How low can the lattice energy of rigid-ion SrSiO₃ be, over all crystal structures?

Ions are modelled as classical hard spheres with central point charges: Sr²⁺ of radius 1.2 Å, Si⁴⁺ of radius 0.35 Å and O²⁻ of radius 1.4 Å. Two ions that don't overlap have the energy Z_i Z_j/r, with r in Å, so the unit is e²/(4πε₀ Å), about 14.4 eV. The radii only define a model, which needn't reproduce a real compound. Bound E₀, the infimum of the Ewald energy per formula unit over all periodic arrangements with the composition SrSiO₃, at any density and with any cell.

Bounds are rounded outwards (lower ones down, upper ones up), and the separate crystals' energies up. Gaps come from the printed bounds, as does the final percentage saved, which is rounded up.

Onsager spreads each charge over its ion's surface. By Newton's theorem no pair energy changes, and the total with the self-energies Z²/(2R) is a nonnegative field energy. So E₀ ≥ −(4/1.2 + 16/0.35 + 12/1.4)/2 ≈ −(3.3333 + 45.7143 + 8.5714)/2 ≥ −28.9. Shells of like sign may overlap, since that only lowers their repulsion. So the cations' shells can grow by δ if the anions' shrink by δ. The best δ solves 4/(1.2 + δ)² + 16/(0.35 + δ)² = 12/(1.4 − δ)², and δ = 0.6 gives E₀ ≥ −(4/1.8 + 16/0.95 + 12/0.8)/2 ≈ −(2.2222 + 16.8421 + 15)/2 ≥ −17.04.

The contact distances are Sr–Sr 2.4, Sr–Si 1.55, Sr–O 2.6, Si–Si 0.7, Si–O 1.75, O–O 2.8, and the radius ratios are 0.86 and 0.25. Each structure type (or its antitype) below has its free parameters tuned within a range and is shrunk until ions touch. Only the nearest shells are listed.
type | O around Sr | O around Si | touching, to 0.5% | volume (Å³) | E, at most
tilted perovskite (c/a = 2.47) | 3 at 2.60, 6 at 2.80 | 6 at 1.98, 12 at 4.29–4.31 | Sr–O, O–O | 61.3 | −12.53
cubic perovskite | 12 at 2.80, 24 at 4.85 | 6 at 1.98, 24 at 4.43 | O–O | 62.1 | −12.50
ilmenite (c/a = 3.37) | 6 at 2.60–2.61, 3 at 3.67 | 3 at 1.75, 3 at 2.53 | Sr–O, Si–O, O–O | 75.9 | −12.36
BaNiO₃ (c/a = 0.8) | 12 at 2.86–2.88, 15 at 4.93–4.94 | 6 at 1.98, 6 at 3.80 | O–O | 65.8 | −11.59
The first is R-3c (hexagonal axes) with a = 5.566 and c/a = 2.465, Sr at (0, 0, 1/4), Si at (0, 0, 0), O at (0.468, 0, 1/4). Separate crystals, SrO (CsCl type, −2.711) + SiO₂ (ideal cristobalite type, −10.179), give −12.89, which is lower.
The tilted perovskite type lies 4.51 above the better smearing bound. No shells overlap in it, so all of that is field energy.

More generally, replace each pair energy by a smooth h_ij(r) that is no larger beyond contact. If the matrix of Fourier transforms ĥ_ij(k) is positive semidefinite, the sum of h over all pairs and self-pairs is a sum of squares over k, so E₀ ≥ −[h_SrSr(0) + h_SiSi(0) + 3h_OO(0)]/2. A semidefinite program takes h_ij as a Gaussian-smoothed pair energy plus a polynomial in r² times a Gaussian, and interval arithmetic verifies it. Its dual is the relaxed optimum, a set of neighbour shells (uncertified, and counted only above 0.02 neighbours) that no crystal need have. Gaps are relative to the best lattice energy found.
method | O touching Sr | O touching Si | h_SrSr(0), h_SiSi(0), h_OO(0) | lower bound | gap | seconds (per Gaussian width)
ionic radii | – | – | 3.333, 45.714, 2.857 | −28.9 | 124% | –
shifted radii | – | – | 2.222, 16.842, 5.000 | −17.04 | 32% | –
degree 3 | 1.43 | 7.44 | 1.921, 12.181, 4.929 | −14.45 | 12% | 1.5
degree 7 | 2.69 | 6.43 | 1.830, 11.875, 4.775 | −14.02 | 8.8% | 3.6
degree 15 | 2.84 | 6.34 | 1.820, 11.886, 4.751 | −13.98 | 8.5% | 5.5
degree 23 | 2.84 | 6.34 | 1.820, 11.886, 4.750 | −13.98 | 8.5% | 8.1
So −13.98 ≤ E₀ ≤ −12.89.

nearest shells | relaxed optimum | tilted perovskite type
Sr around Sr | 5.08 at 4.73, 3.16 at 6.91 | 6 at 3.94, 12 at 5.57–5.59
Si around Sr | 2.46 at 3.90, 4.09 at 6.01 | 8 at 3.41–3.43, 24 at 6.53–6.56
O around Sr | 2.84 at 2.60, 6.55 at 4.42 | 3 at 2.60, 6 at 2.80
Si around Si | 9.7 at 3.10, 3.53 at 3.75 | 6 at 3.94, 12 at 5.57–5.59
O around Si | 6.34 at 1.75, 23.5 at 3.55 | 6 at 1.98, 12 at 4.29–4.31
O around O | 12.6 at 2.80, 12.2 at 4.31 | 8 at 2.80, 2 at 3.70
Without the hard cores between like charges, the bound falls to −15.24, and the optimum has O–O pairs at 2.10.

So forming SrSiO₃ from the separate crystals above can save at most 8.5% of their lattice energy.